Moment bounds for two spin-1 ions joined by a ligand at 135°

The cluster has six orbitals and eight electrons, with model parameters in eV:
- ions A and B: orbitals d₁ and d₂ at ε = −3.8; U = 4, J = 0.6
- ligand L: orbitals x and y at ε = −8; U = 4, J = 0.8
Each atom has Σ εᵢnᵢ + U Σ nᵢ↑nᵢ↓, plus Kanamori's (U − 5J/2)nᵢnⱼ − 2J Sᵢ·Sⱼ + J(c†ᵢ↑c†ᵢ↓cⱼ↓cⱼ↑ + h.c.) for each pair of its orbitals. The hopping −t Σσ (c†ᵢσ cⱼσ + h.c.) has t = 0.74 for A(d₁)–L(x); t = −0.74 for B(d₁)–L(x); t = 0.31 for A(d₁)–L(y) and B(d₁)–L(y).

E(S) is this finite model's lowest energy with total spin S, measured from −26.8 eV, the rounded minimum without hopping. Do high-degree operators on single atoms or bilinears between atoms give the better lower bound?

Bounds are rounded outwards (lower ones down, upper ones up). Gaps and percentages come from the printed numbers, and those marked ≤ are rounded up.

Writing n(s) for n electrons with spin s, the interacting atoms have these lowest energies at and near their fillings:
- A and B: 1(1/2) at −3.8; 2(0) at −4.2; 2(1) at −5.4; 3(1/2) at −2.4
- L: 2(0) at −12.8; 2(1) at −14.4; 3(1/2) at −16; 4(0) at −16

Without hopping, a lowest state has 2(1) on A, 4(0) on L and 2(1) on B, at −5.4 − 16 − 5.4. With it, numerical eigenvectors give E(0) ≤ −0.40980, E(1) ≤ −0.40319 and E(2) ≤ −0.38945. For certified lower bounds we minimize ⟨H⟩ over symmetric moments that make ⟨X†Y⟩ positive semidefinite for X and Y in one list for the whole cluster, in a state annihilated by Σnᵢ − 8, by the total Sᶻ − S and S⁺, and by operators that lead to an impossible sector. The list always has 1, c, c† and the bilinears within each atom.

One route adds the bilinears between atoms, which gives the D, Q and G conditions. The other makes each interacting atom's density matrix positive, and adds the spin-½ parts of its cubic operators c†cc and quintic ones c†c†ccc, with adjoints, in which just one orbital, a hopping one, appears an odd number of times. For example, with A's orbitals numbered in order, the commutator of c₁↑ with that atom's energy is −3.8c₁↑ + 4n₁↓c₁↑ + 2.2n₂↑c₁↑ + 2.8n₂↓c₁↑ − 0.6S⁻₂c₁↓ + 0.6c†₁↓c₂↓c₂↑. Spin dressing adds Sᶻc↑ + S⁻c↓, with an ion's spin and another atom's hopping electron.

constraints | moments for each S | seconds | E(0) ≥ | E(1) ≥ | E(2) ≥ | gap/|E(0)|
atomic density matrices | 87, 173, 173 | 0.2 | −0.670 | −0.580 | −0.3918 | 63%
those + cubic | 207, 413, 413 | 1.1 | −0.4311 | −0.4251 | −0.38946 | 5.2%
those + cubic + quintic | 487, 973, 973 | 5.2 | −0.4271 | −0.4212 | −0.38946 | 4.2%
DQG | 153, 354, 354 | 0.5 | −0.4122 | −0.40324 | −0.38946 | 0.59%
DQG + atomic density matrices | 163, 371, 371 | 1.2 | −0.4121 | −0.40324 | −0.38946 | 0.56%
both routes | 523, 1091, 1091 | 9.6 | −0.41061 | −0.40323 | −0.38946 | 0.20%
both + spin dressing | 636, 1343, 1343 | 20 | −0.41004 | −0.40323 | −0.38946 | 0.059%

For the singlet, which hopping takes down to −0.410 eV, the atomic route leaves 7.2 times the gap that DQG does. The trial states put the triplet 6.61 meV above the singlet, and the table proves at least 6.57 meV. These are some uncertified optimal moments for S = 0, each rounded on its own, where a hop is Σσ (c†c + h.c.).

mean of | first row | with cubic | DQG | last row | trial state, symmetrized
electrons in A(d₁) | 1.000 | 1.023 | 1.060 | 1.060 | 1.060
electrons in A(d₂) | 1.095 | 1.046 | 1.000 | 1.000 | 1.000
electrons in L(x) | 1.814 | 1.881 | 1.894 | 1.895 | 1.895
electrons in L(y) | 1.996 | 1.981 | 1.986 | 1.985 | 1.985
electrons in B(d₁) | 1.000 | 1.023 | 1.060 | 1.060 | 1.060
electrons in B(d₂) | 1.095 | 1.046 | 1.000 | 1.000 | 1.000
spin squared on A | 1.881 | 1.903 | 1.919 | 1.922 | 1.922
spin squared on B | 1.881 | 1.903 | 1.919 | 1.922 | 1.922
hop A(d₁)–L(x) | 0.821 | 0.505 | 0.473 | 0.466 | 0.466
hop A(d₁)–L(y) | 0.038 | 0.182 | 0.152 | 0.156 | 0.156
hop L(x)–B(d₁) | −0.821 | −0.505 | −0.473 | −0.466 | −0.466
hop L(y)–B(d₁) | 0.038 | 0.182 | 0.152 | 0.156 | 0.156
spin product of A and B | −1.810 | −1.852 | −1.876 | −1.878 | −1.879

Scaling every hopping changes the comparison as follows, leaving out S = 2 (within 1 meV throughout).

S | factor | E(S) ≤ | with cubic | gap | DQG | gap
0 | 0.25 | −0.026734 | −0.02684 | 0.40% | −0.026748 | ≤0.06%
0 | 0.5 | −0.10594 | −0.1076 | 1.6% | −0.10613 | 0.18%
0 | 2 | −1.4840 | −1.644 | 11% | −1.5027 | 1.3%
0 | 4 | −4.7184 | −5.300 | 12% | −4.7906 | 1.5%
1 | 0.25 | −0.026700 | −0.02682 | 0.45% | −0.026701 | ≤0.01%
1 | 0.5 | −0.10542 | −0.1072 | 1.7% | −0.10544 | ≤0.02%
1 | 2 | −1.43541 | −1.592 | 11% | −1.43602 | 0.042%
1 | 4 | −4.7195 | −5.140 | 8.9% | −4.7454 | 0.55%